Boundary terms in a cluster bound for the Hubbard model on the three-leg ladder at n = 1/3

Spin-½ electrons move on an infinite one-dimensional lattice with sites A, B and C in each cell. Each cell's bonds, with the far end's cell offset in brackets, are of three types:
  α (legs): A–A(1), C–C(1)
  β (legs): B–B(1)
  γ (rungs): A–B, B–C
Coordination numbers are 3 for A and C, and 4 for B.

  H = −Σ_bonds t T_ij + Σ_sites U d_i,

with T_ij = Σ_σ (c†_iσ c_jσ + h.c.), n_i = n_i↑ + n_i↓ and d_i = n_i↑ n_i↓. Here t = 1 and U = 1. There are n = 1/3 electrons per site, or 1 per cell, and e is the ground-state energy per site.

Take the cluster A0 B0 A1 B1 A2, with sites numbered 1 to 5 in that order. Sites are named by position, so B1 is site B of cell 1. Which equalities between the means of equivalent operators raise its lower bound on e most, starting from equal weights?

Bounds are rounded outwards (lower ones down, upper ones up). Gaps and percentages come from the printed numbers.

Averaging a ground state over the lattice's symmetries keeps its energy and gives equivalent terms equal means. The equivalent sites are A ~ C. So if a cluster operator h has the same total coefficient, for each type of term, as one cell of H − μ Σ n_i, then 3e − μ = ⟨h⟩, which is at least the lowest level λ of h over all sectors of particle number and Sᶻ. Each bound has its own best μ, and a cluster's means refer to a mixture of the lowest states of h with the right density. The cluster has the bonds α 13 35, β 24, γ 12 34. Equal weights give
  h = −(T_12 + T_13 + T_24 + T_34 + T_35) + (2/3)(d_1 + d_3 + d_5) + 0.5(d_2 + d_4) − μ[(2/3)(n_1 + n_3 + n_5) + 0.5(n_2 + n_4)],
and e ≥ −1.1859 at μ ≈ −3.43. The largest sector has 100 states. Some of the means that should agree are (uncertified)
  d_1 0.018, d_3 0.032, d_5 0.001;
  T_13 0.690, T_35 0.341;
  T_12 0.748, T_34 0.893;
  n_1 0.301, n_3 0.398, n_5 0.073;
  n_2 0.467, n_4 0.504.

Upper bounds come from trial states. Uncorrelated sites, filled at random so as to minimize just the on-site terms, have energy 0. A Hartree–Fock state with no appreciable local spins and about equal densities on equivalent sites gives e ≤ −0.8841. Matrix-product states of bond dimension 16, 40 and 100 give e ≤ −0.8612, −0.8786 and −0.8844. A gap is the distance from a lower bound to −0.8844, relative to the energy 0.8844 gained over the uncorrelated sites.

If operators F and G are equivalent in the lattice, a multiple of F − G may be added to h, and the best one forces ⟨F⟩ = ⟨G⟩. We write X_ij = Σ_σ (c†_iσ c_jσ + h.c.) n_i,−σ and Y_ij = Σ_σ (c†_iσ c_jσ + h.c.)(n_i,−σ − n_j,−σ)². For the five types of operator whose means disagree most, among simple ones on up to three orbitals, imposing just the most violated relation gives
  T_23 − T_45, with mean 0.474: e ≥ −1.1436;
  T_13 − T_35, with mean 0.349: e ≥ −1.1561;
  n_3 − n_5, with mean 0.325: e ≥ −1.1120;
  Y_23 − Y_45, with mean 0.248: e ≥ −1.1623;
  X_32 − X_54, with mean 0.148: e ≥ −1.1509.
Each step below makes such trials and keeps the best, reoptimizing all coefficients. An arrow is a translation, and ~ another symmetry.
step | F | G | their sites | ⟨F⟩, ⟨G⟩ before | both after | lower bound | its rise as a share of the starting gap
1 | n_3 | n_5 | A1 → A2 | 0.398, 0.073 | 0.246 | −1.1120 | 25%
2 | T_14 | T_45 | A0 B1 ~ B1 A2 | 0.731, 0.676 | 0.702 | −1.1111 | 0.3%
3 | X_32 | X_54 | A1 B0 → A2 B1 | 0.087, 0.072 | 0.083 | −1.1108 | 0.1%
4 | n_4 T_35 | n_2 T_13 | B1 A1 A2 → B0 A0 A1 | 0.132, 0.126 | 0.129 | −1.1108 | 0%

Steps 2, 3 and 4 bring in operators that h did not contain. Rounded to three decimals, the final certificate, at μ = −3.22, adds to h
  1.041(n_3 − n_5) + 0.098(T_14 − T_45) + 0.144(X_32 − X_54) + 0.05(n_4 T_35 − n_2 T_13).
With 0, 1, 2, … electrons the lowest levels are about 0.00, −0.112, −0.112, 0.82, 2.12, 4.09, 6.33, 9.18, 12.11, 17.07, 22.32. The proved minimum gives e ≥ [−0.1122 − 3.22]/3 ≥ −1.1108.

Optimizing the weights of H's terms imposes 8 relations and gives −1.1108. Whole families, with S_i the spin at i, P_ij = c†_i↑ c†_i↓ c_j↓ c_j↑ + h.c., S_ij = ½ c†_i σ c_j + h.c. (σ being the Pauli matrices) and R_kij = c†_k↑ c†_k↓ (c_i↓ c_j↑ + c_j↓ c_i↑) + h.c., add to that:
family | more relations | lower bound | share of that gap closed
+ the families on up to two orbitals together | 44 | −1.1106 | 0.1%
+ the families on up to three orbitals together | 113 | −1.1106 | 0.1%
The families n_i n_j, S_i·S_j, X_ij, Y_ij, n_k T_ij, S_k·S_ij, R_kij, T_ij, P_ij, n_i d_j, d_i d_j, d_k T_ij, n_k n_i n_j, n_k S_i·S_j and d_k S_i·S_j, with 113 relations in all, gain next to nothing alone and have no row. The last row took <0.1 s from a warm start, and the four chosen relations reach 99.7% of its gain over their starting point.

The gap 0.2262 of the best bound splits among the terms of H by the difference of their uncertified means:
term | coefficient per site | mean in the bound | in the best trial state | part of the gap
d_i on A and C | 2/3 | 0.0130 | 0.0161 | 0.002
d_i on B | 1/3 | 0.0479 | 0.0340 | −0.005
T_ij on α bonds | −2/3 | 0.5194 | 0.4745 | 0.030
T_ij on β bonds | −1/3 | 0.9571 | 0.5969 | 0.120
T_ij on γ bonds | −2/3 | 0.7049 | 0.5868 | 0.079

Result: −1.1106 ≤ e ≤ −0.8844, a gap of 26%. The lower bound comes from adding the families on up to two orbitals together, by a separate certificate that is not shown.